Lower bounds from smaller clusters, for charges (+2, +2, −2, −1, −1) of masses (∞, 10, 1.5, 1, 1)

Five point charges move in continuous three-dimensional space, with H = Σ pᵢ²/2mᵢ + Σᵢ<ⱼ qᵢqⱼ/rᵢⱼ and ħ = 1. Particles 1 to 5 have charges +2, +2, −2, −1, −1 and masses ∞, 10, 1.5, 1, 1. E is the bottom of the spectrum, with identical particles symmetric in space. Labels such as 13 name groups of particles. Bound E by splitting H.

Bounds are rounded outwards (lower ones down, upper ones up), with each ν in the sums over pairs rounded down. Gaps, and percentages of them, come from the printed numbers.

If H is split into pieces, E is at least the sum of their ground energies. An attraction −g/r with kinetic energy νk²/2, where the momentum k is conjugate to the separation, has the ground energy −g²/(2ν). An isolated pair has ν = 1/mᵢ + 1/mⱼ:
attracting pairs | g | ν | energy alone
13 | 4 | 2/3 | −12
14, 15 | 2 | 1 | −2
23 | 4 | 23/30 | −10.43
24, 25 | 2 | 1.1 | −20/11

Drop the repulsions (12, 34, 35, 45) and divide each particle's kinetic energy equally among its attractions. Rounded down, the pairs get ν₁₃ = 1/3; ν₁₄ = ν₁₅ = 0.5; ν₂₃ = 11/30; ν₂₄ = ν₂₅ = 8/15, so E ≥ −½[16/(1/3) + 2 × 4/0.5 + 16/(11/30) + 2 × 4/(8/15)] ≥ −61.319. Better, particle 2 gives all to 23; 3 gives 0.57 to 13 and 0.43 to 23; 4 gives 0.5 to 14 and 0.5 to 24; 5 gives 0.5 to 15 and 0.5 to 25. Then ν₁₃ = 0.38; ν₁₄ = ν₁₅ = ν₂₄ = ν₂₅ = 0.5; ν₂₃ = 0.3866, and E ≥ −½[16/0.38 + 4 × 4/0.5 + 16/0.3866] ≥ −57.746.

Any combination Σcₙpₙ with cⱼ − cᵢ = 1 (and c₁ = 0) is conjugate to the separation of i and j. A semidefinite program picks
k₁₃ = 0.242p₂ + p₃ + 0.076p₄ + 0.076p₅, ν₁₃ = 0.459
k₁₄ = 0.033p₂ + 0.014p₃ + p₄ + 0.012p₅, ν₁₄ = 0.533
k₁₅ = 0.033p₂ + 0.014p₃ + 0.012p₄ + p₅, ν₁₅ = 0.533
k₂₃ = −0.358p₂ + 0.642p₃ − 0.087p₄ − 0.087p₅, ν₂₃ = 0.498
k₂₄ = −0.085p₂ − 0.029p₃ + 0.915p₄ − 0.02p₅, ν₂₄ = 0.548
k₂₅ = −0.085p₂ − 0.029p₃ − 0.02p₄ + 0.915p₅, ν₂₅ = 0.548
To three decimals, Σνk² is 0.1p₂² + 0.665p₃² + 0.999p₄² + 0.999p₅² + 0.001p₃·p₄ + 0.001p₃·p₅ − 0.002p₄·p₅, and twice the kinetic energy is 0.1p₂² + 0.667p₃² + p₄² + p₅². Unrounded, the latter minus the former is positive semidefinite. So E ≥ −½[16/0.459 + 2 × 4/0.533 + 16/0.498 + 2 × 4/0.548] ≥ −48.298.

A triple can also keep part of a repulsion. Each takes a positive part of the kinetic form, which fixes its three ν (rounded here, with their shares of the isolated values; the rest of each is spent in triples that lack that pair). Its energy is at least inf (hφ)/φ for its Hamiltonian h and any φ > 0 (Barta). Here log φ is a polynomial of 255 terms in compactified distances, and Bernstein expansions verify the infimum. With optimized shares:
134 (and likewise 135): potential −0.6/r₁₃ − 1.32/r₁₄ + 1.08/r₃₄, with ν₁₃ = 0.08411 (13%), ν₁₄ = 0.38586 (39%), ν₃₄ = 0.31566 (19%). Its pair 14 alone would have −2.258, and the triple is above −2.2735.
145: potential −0.3/r₁₄ − 0.3/r₁₅ + 0.32/r₄₅, with ν₁₄ = 0.08958 (9.0%), ν₁₅ = 0.08958 (9.0%), ν₄₅ = 0.13316 (6.7%). Its pair 14 alone would have −0.5023, and the triple is above −0.5115.
234 (and likewise 235): potential −0.48/r₂₃ − 0.98/r₂₄ + 0.92/r₃₄, with ν₂₃ = 0.07438 (9.7%), ν₂₄ = 0.30268 (28%), ν₃₄ = 0.10011 (6.0%). Its pair 24 alone would have −1.586, and the triple is above −1.5980.
245: potential −0.62/r₂₄ − 0.62/r₂₅ + 0.68/r₄₅, with ν₂₄ = 0.1888 (17%), ν₂₅ = 0.1888 (17%), ν₄₅ = 0.1178 (5.9%). Its pair 24 alone would have −1.018, and the triple is above −1.0316.
123: potential −2.8/r₁₃ − 3.04/r₂₃ + 3.56/r₁₂, with ν₁₃ = 0.4711 (71%), ν₂₃ = 0.5553 (72%), ν₁₂ = 0.0058 (5.8%). Its pair 23 alone would have −8.321, and the triple is above −8.3847.
124 (and likewise 125): potential −0.38/r₁₄ − 0.4/r₂₄ + 0.22/r₁₂, with ν₁₄ = 0.2096 (21%), ν₂₄ = 0.2191 (20%), ν₁₂ = 0.0001 (0.10%). Its pair 24 alone would have −0.3651, and the triple is above −0.6350.
So E ≥ −2 × 2.2735 − 0.5115 − 2 × 1.5980 − 1.0316 − 8.3847 − 2 × 0.6350 ≥ −18.941.

From above, 300 correlated Gaussians give E ≤ −15.474, in ball arithmetic. Relative to that energy:
pieces | E ≥ | gap | seconds
pairs, equal shares | −61.319 | 296% | –
pairs, tuned shares | −57.746 | 273% | –
pairs, mixed momenta | −48.298 | 212% | 0.04
triples | −18.941 | 22% | 130
Thus −18.941 ≤ E ≤ −15.474, from the row for triples. Triples close 89% of the gap that pairs leave.

The rest is uncertified. The triples' own trial energies add up to −18.779, so up to about 4.7% of their gap comes from bounding them, and the rest from the splitting. With the repulsions dropped, the best triples would give about −46.0. In the Gaussian state the repulsion is 9.32 (12), 5.48 (34, 35) and 0.926 (45), or 48% of the pairs' gap of 32.824. Each triple's mean in that state exceeds its bound. The last column is the loss, relative to |E|, of the best splitting without that triple and its copies.
triple | mean | excess, over all copies | loss without it
134 (×2) | −1.8042 | 0.9386 | 14%
145 | −0.3710 | 0.1405 | 0.62%
234 (×2) | −0.9826 | 1.2308 | 11%
245 | −0.7698 | 0.2618 | 2.6%
123 | −8.0042 | 0.3805 | 99.7%
124 (×2) | −0.3780 | 0.5140 | 5.0%

The relaxations' optimal ⟨1/r⟩, beside the Gaussian state's:
pairs | coupling | pairs' optimum | triples' optimum | Gaussians
12 | +4 | dropped | 1.5 | 2.33
13 | −4 | 8.71 | 4.0 | 5.07
14, 15 | −2 | 3.75 | 2.0 | 1.51
23 | −4 | 8.03 | 3.5 | 3.55
24, 25 | −2 | 3.65 | 2.0 | 1.54
34, 35 | +2 | dropped | 0.53 | 1.37
45 | +1 | dropped | 0.65 | 0.926